Two-photon Rabi model with a Kerr term: which of two sectors lies lower

A doublet (σz = ±1, σ₊ = σ₋† = |↑⟩⟨↓|) couples to an untruncated oscillator a. In units of a's quantum,
H = a†a + 0.25σz + 0.02a†²a² + 0.1(a² + a†²)(σ₊ + σ₋).
E₁ is the lowest energy among the states that H connects to |0,↑⟩ (no quanta), and E₂ the same for |1,↓⟩. Enclose E₂ − E₁.

Bounds are rounded outwards (lower ones down, upper ones up), and pivots are rounded down. Gaps come from the printed numbers.

First sector. a²σ₋ annihilates |0,↑⟩, and a†²σ₋ and a†²σ₊ alternately generate |0,↑⟩, |2,↓⟩, |4,↑⟩, |6,↓⟩, |8,↑⟩, …. In this chain d(n) = ⟨n|H|n⟩ and β(n) = ⟨n−1|H|n⟩², counting sites from 0.
|4j,↑⟩: d(2j) = 4j + 0.25 + 0.02(4j)(4j−1) = 0.32j² + 3.92j + 0.25, β(2j) = 0.01(4j)(4j−1).
|4j+2,↓⟩: d(2j+1) = (4j+2) − 0.25 + 0.02(4j+2)(4j+1) = 0.32j² + 4.24j + 1.79, β(2j+1) = 0.01(4j+2)(4j+1).
Thus d = 0.25, 1.79, 4.49, 6.35, 9.37, 11.55, 14.89, 17.39, … and β = 0, 0.02, 0.12, 0.3, 0.56, 0.9, 1.32, 1.82, ….

Second sector. a²σ₊ annihilates |1,↓⟩, and a†²σ₊ and a†²σ₋ alternately generate |1,↓⟩, |3,↑⟩, |5,↓⟩, |7,↑⟩, |9,↓⟩, ….
|4j+1,↓⟩: d(2j) = (4j+1) − 0.25 + 0.02(4j+1)(4j) = 0.32j² + 4.08j + 0.75, β(2j) = 0.01(4j+1)(4j).
|4j+3,↑⟩: d(2j+1) = (4j+3) + 0.25 + 0.02(4j+3)(4j+2) = 0.32j² + 4.4j + 3.37, β(2j+1) = 0.01(4j+3)(4j+2).
Thus d = 0.75, 3.37, 5.15, 8.09, 10.19, 13.45, 15.87, 19.45, … and β = 0, 0.06, 0.2, 0.42, 0.72, 1.1, 1.56, 2.1, ….

In the first sector, ψ = (10, −1) has Σψ² = 101 and Σdψ² = 25 + 1.79 = 26.79, and the links subtract 2(10√0.02) ≥ 2.82, so ⟨H⟩ ≤ (26.79 − 2.82)/101 ≤ 0.238. For any weight q > 0, a link can lower the energy by at most qψ(n)² + (β/q)ψ(n−1)², by a completed square. So H ≥ diag R, with R(n) = d(n) − q(n) − β(n+1)/q(n+1) and q(0) = 0. In the second sector, q(2j) = 0.8(4j+1) and q(2j+1) = 0.8(4j+3) give, for n ≥ 1,
R(2j) = 0.32j² + 4.08j + 0.75 − 0.8(4j+1) − 0.0125(4j+2) = 0.32j² + 0.83j − 0.075,
R(2j+1) = 0.32j² + 4.4j + 3.37 − 0.8(4j+3) − 0.0125(4j+4) = 0.32j² + 1.15j + 0.92.
Beyond site 3, R(n) ≥ R(4) = 2.865 ≥ x = 0.725, so there the pivots of H − x, eliminated inwards by p(n) = d(n) − x − β(n+1)/p(n+1), are at least q(n). From q(4) = 7.2, rounding down:
p(3): 7.365 − 0.72/7.2 → 7.265
p(2): 4.425 − 0.42/7.265 → 4.367
p(1): 2.645 − 0.2/4.367 → 2.599
p(0): 0.025 − 0.06/2.599 → 0.001
All are positive, so E₂ ≥ 0.725 > 0.238 ≥ E₁.

Conversely, for E₂, ψ = (10, −1) has Σψ² = 101 and Σdψ² = 75 + 3.37 = 78.37, and the links subtract 2(10√0.06) ≥ 4.89, so ⟨H⟩ ≤ (78.37 − 4.89)/101 ≤ 0.728. For E₁, q(2j) = 0.625(4j) and q(2j+1) = 0.625(4j+2) give
R(2j) = 0.32j² + 3.92j + 0.25 − 0.625(4j) − 0.016(4j+1) = 0.32j² + 1.356j + 0.234,
R(2j+1) = 0.32j² + 4.24j + 1.79 − 0.625(4j+2) − 0.016(4j+3) = 0.32j² + 1.676j + 0.492.
Beyond site 3, R(n) ≥ R(4) = 4.226 ≥ x = 0.235, and from q(4) = 5:
p(3): 6.115 − 0.56/5 → 6.003
p(2): 4.255 − 0.3/6.003 → 4.205
p(1): 1.555 − 0.12/4.205 → 1.526
p(0): 0.015 − 0.02/1.526 → 0.001
Hence 0.487 ≤ E₂ − E₁ ≤ 0.728 − 0.235 = 0.493.

With more digits, and the two gaps' sum relative to the splitting of about 0.490:
last site kept | E₁ | E₂ | both gaps/splitting | decided | time
1 | [0.23671, 0.23713] | [0.72686, 0.72730] | 0.0018 | yes | 7 ms
2 | [0.2368797, 0.2368844] | [0.7268973, 0.7269043] | 2.4e-5 | yes | 7 ms
3 | [0.236881532, 0.236881586] | [0.726898953, 0.726899026] | 2.6e-7 | yes | 8 ms
So 0.49001736 ≤ E₂ − E₁ ≤ 0.49001750 from the last row, against 0.5 without the coupling. The last row's upper states have ⟨a†a⟩ ≈ 0.0173 and ⟨σz⟩ ≈ 0.983, against ⟨a†a⟩ ≈ 1.02 and ⟨σz⟩ ≈ −0.982 (uncertified).

With the couplings scaled by λ:
λ | E₂ − E₁
0.25 | [0.499, 0.500]
0.5 | [0.497, 0.498]
0.75 | [0.494, 0.495]
1 | [0.490, 0.491]
1.25 | [0.484, 0.485]
1.5 | [0.477, 0.478]
2 | [0.459, 0.460]